Barta bounds for the 2pσ level of NLi⁹⁺ at R = 1.5

An electron in ℝ³ has H = −½Δ − 7/r_A − 3/r_B in atomic units, with A and B fixed 1.5 apart. With ξ = (r_A+r_B)/1.5 and η = (r_B−r_A)/1.5, 2pσ is f(ξ)g(η), where f has no node and g has one node. We enclose its energy E without any integral.

Bounds are rounded outwards (lower ones down, upper ones up). Gaps come from the printed bounds.

For E = −(8/9)p², 2r_Ar_B(H−E) acts on fg as the sum of
X = −(ξ²−1)∂² − 2ξ∂ + p²(ξ²−1) − 15ξ and Y = −(1−η²)∂² + 2η∂ + p²(1−η²) − 6η.
X's lowest eigenvalue α and Y's second β grow with p and cancel at 2pσ, so α + β ≥ 0 at some p proves E ≥ −(8/9)p². Barta's inequality, applied between the nodes, keeps them within the ranges of Xf/f and Yg/g for trial functions with the right numbers of nodes. These ratios have poles unless Xf and Yg vanish at the nodes.

From below, take p = 3.33, t = (ξ−1)/(ξ+1) in [0,1), and f = (ξ+1)^(1.26) e^(−3.33ξ)h(t). Then Xf/f has the term (6.66×2.26 − 15)ξ ≥ 0.0516, and the rest is −9.6516 − 1.5876t − [t(1−t)²h″ + (1 − 12.8t − 1.52t²)h′]/h. Put h = exp(∫v dt) with v = 0.12. That makes the rest
−9.7716 − 0.066t + 0.2112t² − 0.0144t³,
whose turning and end values are −9.7716 at t = 0, −9.7768 at 0.16 and −9.6408 at 1. Adding the ξ term's 0.0516, α ≥ −9.726.
Put g = (η−0.82)exp(∫v dη) with v = ℓ + (η−0.82)(1.6 − 1.26η − 0.76η²), where ℓ ≈ 2.5031 has the least degree that makes Yg vanish at 0.82. Then Yg/g = 11.0889 − 6η − 11.0889η² − (1−η²)(4.0518 + 4.9990η + 3.1368η² − 5.1640η³ − 3.5969η⁴ + 0.9679η⁵ + 0.5776η⁶) + 2η(1.1911 + 2.6332η − 0.6368η² − 0.76η³) − (−2.9050 − 7.5261η − 4.72η² + 2.52η³ + 1.52η⁴), the last bracket coming from differentiating the factor (η−0.82). That is
9.9421 − 1.0907η − 0.1875η² + 6.3694η³ + 3.6938η⁴ − 6.1320η⁵ − 4.1745η⁶ + 0.9679η⁷ + 0.5776η⁸,
whose turning and end values are 9.7368 at η = −1, 9.7401 at −0.95, 9.7400 at −0.92, 10.1243 at −0.27, 9.7642 at 0.24, 10.9219 at 0.81 and 9.9660 at 1. So β ≥ 9.736, α + β ≥ 0.01, and E ≥ −(8/9)(3.33)² ≥ −9.86. Here and below, coefficients are shown rounded, but each step and value uses the exact ones.

From above, take p = 3.25, and f = (ξ+1)^(1.3) e^(−3.25ξ)h(t). Then Xf/f has the term (6.5×2.3 − 15)ξ ≤ −0.05, and the rest is −9.75 − 1.69t − [t(1−t)²h″ + (1 − 12.4t − 1.6t²)h′]/h. Put h = exp(∫v dt) with v = 0.12. That makes the rest
−9.87 − 0.216t + 0.221t² − 0.014t³,
whose turning and end values are −9.870 at t = 0, −9.925 at 0.52 and −9.880 at 1. Adding the ξ term's −0.05, α ≤ −9.92.
Put g = (η−0.8)exp(∫v dη) with v = ℓ + (η−0.8)(1.63 − 1.1η − 0.76η²), where ℓ ≈ 2.222 has the least degree that makes Yg vanish at 0.8. Then Yg/g = 10.563 − 6η − 10.563η² − (1−η²)(3.353 + 3.625η + 3.117η² − 3.866η³ − 3.573η⁴ + 0.748η⁵ + 0.578η⁶) + 2η(0.918 + 2.51η − 0.492η² − 0.76η³) − (−2.296 − 6.644η − 4.78η² + 2.2η³ + 1.52η⁴)
= 9.505 − 1.145η − 0.526η² + 4.307η³ + 3.650η⁴ − 4.613η⁵ − 4.151η⁶ + 0.748η⁷ + 0.578η⁸,
whose turning and end values are 9.759 at η = −1, 9.778 at −0.94, 9.698 at −0.62, 9.728 at −0.36, 9.245 at 0.32, 9.647 at 0.74 and 8.352 at 1. So β ≤ 9.78, α + β ≤ −0.14, and E ≤ −(8/9)(3.25)² ≤ −9.38.

At p = 3.33, α's floor −9.726 becomes −11.19 without the coefficient 0.12. At p = 3.33, β's floor 9.736 becomes 6.28 with the node 0.82 at 0.77, 7.76 with the node 0.82 at 0.87, 3.91 without the coefficient 1.6, 5.15 without the coefficient −1.26 and 8.61 without the coefficient −0.76. Without (ξ+1)^(1.26), Xf/f would fall like −8.34ξ and give no bound.

Tuning p, the nodes and the polynomials in the two exponents, of the listed degrees in t and η, gives these bounds on E. It starts from a fit to the finite-difference results below. The slack is how far the floors lie under α and β at the true p.
degrees | lower | upper | gap/(−E) | slack under α, β | time
0, 1 | −28.4 | −8.2 | 209% | 1, 6 | 50 ms
0, 2 | −11.6 | −9.1 | 26% | 1, 0.9 | 0.1 s
1, 3 | −10.13 | −9.29 | 8.7% | 0.001, 0.4 | 0.2 s
1, 4 | −9.81 | −9.56 | 2.6% | 0.001, 0.1 | 0.2 s
2, 5 | −9.75 | −9.62 | 1.3% | 0.0001, 0.07 | 0.2 s
3, 7 | −9.691 | −9.672 | 0.20% | <10⁻⁶, 0.009 | 0.3 s
4, 9 | −9.6830 | −9.6803 | 0.028% | <10⁻⁶, 0.001 | 0.2 s

Finite differences, uncertified, give E ≈ −9.68166 and α = −β ≈ −9.799, with g vanishing at η ≈ 0.814.